A moment hierarchy for spins 1/2 on a ring of 8 linked tetrahedra

All 32 sites have spin s = 1/2. H = Σ J Sᵢ·Sⱼ over 56 bonds:
J = 1 on the path 1–2–…–32, 1–3, 1–4, 1–32, 2–4, 5–7, 5–8, 6–8, 9–11, 9–12, 10–12, 13–15, 13–16, 14–16, 17–19, 17–20, 18–20, 21–23, 21–24, 22–24, 25–27, 25–28, 26–28, 29–31, 29–32, 30–32
It has 4.3×10⁹ states and 4096 site symmetries. Enclose its ground-state energy E₀.

Bounds are rounded outwards (lower ones down, upper ones up). Gaps and percentages come from the printed bounds.

Luttinger–Tisza. As a matrix, J + diag(μ) ⪰ 0 for μ = 2 on {1,4,5,8,9,12,13,16,17,20,21,24,25,28,29,32} and 1 on {2,3,6,7,10,11,14,15,18,19,22,23,26,27,30,31}. Then H + ½Σ μSᵢ² is a sum of squares, and E₀ ≥ −½Σ μ s(s+1) = −½(16×2×0.75 + 16×1×0.75) ≥ −18.000. With s² instead, unentangled states have ⟨H⟩ ≥ −6.000.

Or split H into solvable pieces and their symmetry images, and add up the minima. S(A) sums the spins on the sites A:
  0.5 S(1,2,3,4)² ≥ 0 [8 images]
  S₁·S₃₂ ≥ −(1/2)×(1/2 + 1) = −0.75; likewise S₄·S₅, S₈·S₉, S₁₂·S₁₃, S₁₆·S₁₇, S₂₀·S₂₁, S₂₄·S₂₅ and S₂₈·S₂₉
Subtract the squares' s(s+1) terms, 16×0.75 = 12. So E₀ ≥ −8×0.75 − 12 = −18.

Singlets on 1–4, 2–3, 5–8, 6–7, 9–12, 10–11, 13–16, 14–15, 17–20, 18–19, 21–24, 22–23, 25–28, 26–27, 29–31, 30–32 give E₀ ≤ −16×0.75 = −12.

Matrix-product states of spin 0 keeping 10, 30 and 70 multiplets (2 s) certify E₀ ≤ −13.136, −13.14229 and −13.14229. From below, minimize ⟨H⟩ over moments that obey ⟨O†O⟩ ≥ 0 for O in a growing span of operators, and two commutator conditions that any ground state meets. Quadratics are Sᵢ·Sⱼ, Sᵢ×Sⱼ and the symmetric traceless tensors SᵢᵃSⱼᵇ. Gaps are relative to the best trial energy, −13.14229:
  the identity and the 32 spins, which is Luttinger–Tisza with the best μ (25 moments, <0.1 s): E₀ ≥ −18.000, gap 37%
  + quadratics on the 56 bonds (173 moments, 0.2 s): E₀ ≥ −13.269, gap 0.96%
  + quadratics on 104 pairs within distance 2 (451 moments, 0.6 s): E₀ ≥ −13.256, gap 0.87%
  + quadratics on all 496 pairs (2396 moments, 28 s): E₀ ≥ −13.210, gap 0.52%
  + ⟨[H, Sᵢ·Sⱼ×Sₖ]⟩ = 0 (2396 moments, 32 s): E₀ ≥ −13.192, gap 0.38%
  + ⟨[O†, [H, O]]⟩ ≥ 0 (2396 moments, 69 s): E₀ ≥ −13.157, gap 0.11%
  + Sᵢ(Sⱼ·Sₖ) and Sᵢ·Sⱼ×Sₖ on connected sites (3267 moments, 83 s): E₀ ≥ −13.14270, gap 0.0031%
So −0.410710 ≤ E₀/32 ≤ −0.410696. Entanglement gains at least −6 + 13.14229 = 7.14229, and the enclosure's width, 0.00041, is 0.0057% of that.

The quadratics gain 4.79 in reaching −13.210. That bound falls to −13.226 (under 1% of the gain lost) without Sᵢ·Sⱼ, falls to −13.229 (under 1% of the gain lost) without Sᵢ×Sⱼ and falls to −13.218 (under 1% of the gain lost) without the tensors.

Uncertified mean ⟨Sᵢ·Sⱼ⟩ in the last relaxation (trial state in brackets), for 200 of the 496 pairs:
  distance 1: −0.0001 (0.000) on 32 pairs like 1–2, −0.446 (−0.446) on 8 pairs like 1–4, −0.446 (−0.446) on 8 pairs like 1–32, −0.750 (−0.750) on 8 pairs like 2–3
  distance 2: 0.185 (0.185) on 16 pairs like 1–5, 0.000 (0.000) on 32 pairs like 1–30
  distance 3: 0.000 (0.000) on 32 pairs like 1–6
  distance 4: 0.113 (0.113) on 16 pairs like 1–9
  distance 5: 0.000 (0.000) on 32 pairs like 1–10
  distance 6: 0.090 (0.090) on 16 pairs like 1–13
The pieces' gap of 37% arises as the trial state's unrounded correlations give 0.5 S(1,2,3,4)² ≈ 0.30 against 0 and S₁·S₃₂ ≈ −0.45 against −0.75.

With ⟨H⟩ at most the trial energy, quadratics and commutators certify that in any ground state ⟨Sᵢ·Sⱼ⟩, averaged over the 32 pairs like 1–2, is in [−0.151, 0.001], which leaves its sign open. Likewise S(S+1) ≤ 0.3, so the total spin is 0.